Free energy of the spin-½ transverse-field Ising antiferromagnet on the square–octagon lattice at T = 2

The infinite square–octagon lattice has sites A, B, C and D in each cell (x,y). The bonds are A–B, A–C, A–D(0,−1), B–C(−1,0), B–D, C–D and their translates, where a bare letter means cell 0. Each site has Pauli matrices X, Y, Z, and H is the sum of XᵢXⱼ over bonds and −2 Zᵢ over sites. Bound f = −T ln tr e^(−H/T) per site.

Bounds are rounded outwards (lower ones down, upper ones up). Gaps and their scale Δ come from the printed numbers, and Δ is rounded up.

Cover the lattice with copies of a tile of N sites. The product of their Gibbs states gives Nf ≤ −T ln tr e^(−H_tile/T) + ⟨cut bonds⟩ (Gibbs–Bogoliubov). For a lower bound, put bonds related by H's symmetries in one class, and divide each coupling in the tile by the share of its class that the tiles keep. H is then the mean of that tiling's symmetric images, and as f is concave in H, Nf is at least the scaled tile's free energy.

The tile 1 = A, 2 = B, 3 = C, 4 = D has these levels.
even number of ↓: the characteristic polynomial has the factor E⁴ − 80E² + 512, and the levels are −8.543, −2.649, 0 (×4), 2.649, 8.543
odd number of ↓: −2 − 2√5, −4 (×2), 2 − 2√5, −2 + 2√5, 4 (×2), 2 + 2√5
With them unrounded, the trace is e^(4.27) + e^(3.24) + 2e^(2) + e^(1.32) + e^(1.24) + … ≈ 123.93, and the cut bonds average zero, so f ≤ −2.4098. It lacks a class of bond, and so gives no lower bound.

These are the bounds from the most compact tiles found, with times that leave out that search.
N | bonds kept | f ≥ | f ≤ | time
4 | 4 of 6 | – | −2.4098 | <0.01 s
8 | 9 of 12 | −2.6562 | −2.4290 | 0.04 s

Now order the sites by y, then x, then letter. Give each a shield, a few earlier sites, and let h be its bonds to earlier sites plus its field. By strong subadditivity, f is at least the mean over sites of ⟨h⟩ − T[S(site and shield) − S(shield)]. Each term alone is at least −T ln λmax(R), where R is e^(−h/T) traced over the site.
A has the earlier neighbour D(0,−1), and R = 3.386. Its shield then grows by C(−1,0), D(1,−1), D(−1,0).
B has the earlier neighbours A, C(−1,0), and R has eigenvalues 3.086 (×2), 4.356 (×2). Its shield then grows by D(1,−1), D(−1,0).
C has the earlier neighbour A, and R = 3.386. Its shield then grows by B, D(1,−1), D(2,−1).
D has the earlier neighbours C, B, and R has eigenvalues 3.086 (×2), 4.356 (×2). Its shield then grows by D(−1,0), D(−2,0).
So −(1/2) ln(3.386 × 4.356 × 3.386 × 4.356) gives f ≥ −2.70. The Markov entropy decomposition instead minimizes that mean over density matrices that agree wherever their images under H's symmetries overlap, with shields grown to k sites. Its gap to the best tiling's f ≤ −2.4290 is given relative to Δ = 1.11, the most that the best lower bound lets f lie below −T ln 2.
k | unknown averages | f ≥ | gap/Δ | time
1 | 25 | −2.5603 | 12% | 0.2 s
2 | 35 | −2.5080 | 7.1% | 0.1 s
3 | 204 | −2.4921 | 5.7% | 0.3 s
4 | 905 | −2.4912 | 5.6% | 2 s

These are some uncertified averages in the density matrices that attain those bounds, with a dash where none of them holds the sites.
average | k = 1 | k = 2 | k = 4
⟨XX⟩ on A, B | −0.423 | −0.372 | −0.346
⟨XX⟩ on A, D(0,−1) | −0.416 | −0.370 | −0.317
⟨Z⟩ on A | 0.628 | 0.653 | 0.666
⟨XX⟩ on A, C(−1,0) | 0.652 | 0.326 | 0.140
⟨XX⟩ on D(0,−1), C(−1,0) | – | −0.608 | −0.080
⟨XX⟩ on C, B | 0.653 | 0.252 | 0.225

For comparison, the high-temperature series −T ln 2 − (11/4)T⁻¹ + (77/24)T⁻³ is no bound. It is set beside the bounds on f here.
T | k = 3 ≥ | tiles ≤ | series
8 | −5.883 | −5.860 | −5.883
4 | −3.416 | −3.375 | −3.410
2 | −2.493 | −2.429 | −2.360
1 | −2.283 | −2.192 | −0.235
1/2 | −2.274 | −2.156 | 19.820